A sum of squares for two coupled anharmonic coordinates

(a) A particle in two dimensions has H = −∇² + V with V = 9x⁴ + 2x²y² + y⁴ + 9xy + 4y² (ħ²/2m = 1). E₀ is its lowest energy. Enclose E₀ between a sum of squares and a Gaussian.
(b) As in (a), with V = 9x⁴ + 2x²y² + 4y⁴ + 9xy + 4y².
(c) As in (a), with V = 9x⁴ + 2x²y² + 9y⁴ + 9xy + 4y².

Bounds are rounded outwards (lower ones down, upper ones up). Gaps and percentages come from the rounded numbers as printed.

(a) For any real vector field W, H = ΣAᵢ†Aᵢ + U with Aᵢ = ∂ᵢ + Wᵢ and U = V + div W − |W|². So E₀ ≥ min U.

W = (x, y) has div W = 2 and |W|² = x² + y², so
  U = 9x⁴ + 2x²y² + y⁴ − x² + 9xy + 3y² + 2
    = 9(x² − y²/18 − 5/18)² + (35/36)(y² − 23/35)² + 3(xy + 1/6)² + 4(x + y)² + 337/420
and E₀ ≥ 337/420 > 0.80.

W = (9x/4 + y, x + 2y) has div W = 17/4 and |W|² = 97x²/16 + 17xy/2 + 5y², so
  U = 9x⁴ + 2x²y² + y⁴ − 97x²/16 + xy/2 − y² + 17/4
    = 9(x² + y²/12 − 97/288)² + (15/16)(y² − 19/72)² + (1/2)(xy + 1/2)² + 5251/1728
and E₀ ≥ 5251/1728 > 3.03.

Upper bound. Let ψ² be Gaussian with covariance C = [[α, κ], [κ, β]] and mean 0, so that its kinetic energy is tr C⁻¹/4. Here ⟨V⟩ = 27α² + 2αβ + 4κ² + 3β² + 9κ + 4β. With α = 1/6, β = 1/4 and κ = −1/15, E₀ ≤ (225/134 + 75/67) + (3/4 + 91/900 + 3/16 − 3/5 + 1) < 4.24.

So 3.03 ≤ E₀ ≤ 4.24, a gap of 26% of the zero-point energy (4.67). Numerically (uncertified) E₀ ≈ 4.145. On the same scale the lower bounds 0.80 and 3.03 miss it by 72% and 24%, and the upper by 2.0%.

(b) W = (3x/2, 3y/2) has div W = 3 and |W|² = 9x²/4 + 9y²/4, so
  U = 9x⁴ + 2x²y² + 4y⁴ − 9x²/4 + 9xy + 7y²/4 + 3
    = 9(x² + y²/18 − 25/72)² + (143/36)(y² − 137/572)² + (xy + 1/2)² + 4(x + y)² + 411/286
and E₀ ≥ 411/286 > 1.43.

W = (2x + y, x + 5y/2) has div W = 9/2 and |W|² = 5x² + 9xy + 29y²/4, so
  U = 9x⁴ + 2x²y² + 4y⁴ − 5x² − 13y²/4 + 9/2
    = 9(x² + y²/9 − 5/18)² + (35/9)(y² − 97/280)² + 7479/2240
and E₀ ≥ 7479/2240 > 3.33.

Upper bound. Here ⟨V⟩ = 27α² + 2αβ + 4κ² + 12β² + 9κ + 4β. With α = 1/6, β = 1/6 and κ = −1/30, E₀ ≤ (25/16 + 25/16) + (3/4 + 3/50 + 1/3 − 3/10 + 2/3) = 927/200 < 4.64.

So 3.33 ≤ E₀ ≤ 4.64, a gap of 26% of the zero-point energy (4.99). Numerically (uncertified) E₀ ≈ 4.534. On the same scale the lower bounds 1.43 and 3.33 miss it by 62% and 24%, and the upper by 2.1%.

(c) W = (2x, 2y) has div W = 4 and |W|² = 4x² + 4y², so
  U = 9x⁴ + 2x²y² + 9y⁴ − 4x² + 9xy + 4
    = 9(x² − y²/18 − 7/18)² + (323/36)(y² − 97/323)² + 3(xy + 1/3)² + 3(x + 7y/6)² + 11y²/12 + 1450/969
and E₀ ≥ 1450/969 > 1.49.

W = (2x + y, x + 5y/2) has div W = 9/2 and |W|² = 5x² + 9xy + 29y²/4, so
  U = 9x⁴ + 2x²y² + 9y⁴ − 5x² − 13y²/4 + 9/2
    = 9(x² − 5/18)² + 9(y² − 13/72)² + 2x²y² + 2023/576
and E₀ ≥ 2023/576 > 3.51.

Upper bound. Here ⟨V⟩ = 27α² + 2αβ + 4κ² + 27β² + 9κ + 4β. With α = 1/6, β = 1/6 and κ = −1/30, E₀ ≤ (25/16 + 25/16) + (3/4 + 3/50 + 3/4 − 3/10 + 2/3) = 3031/600 < 5.06.

So 3.51 ≤ E₀ ≤ 5.06, a gap of 29% of the zero-point energy (5.33). Numerically (uncertified) E₀ ≈ 4.939. On the same scale the lower bounds 1.49 and 3.51 miss it by 65% and 27%, and the upper by 2.3%.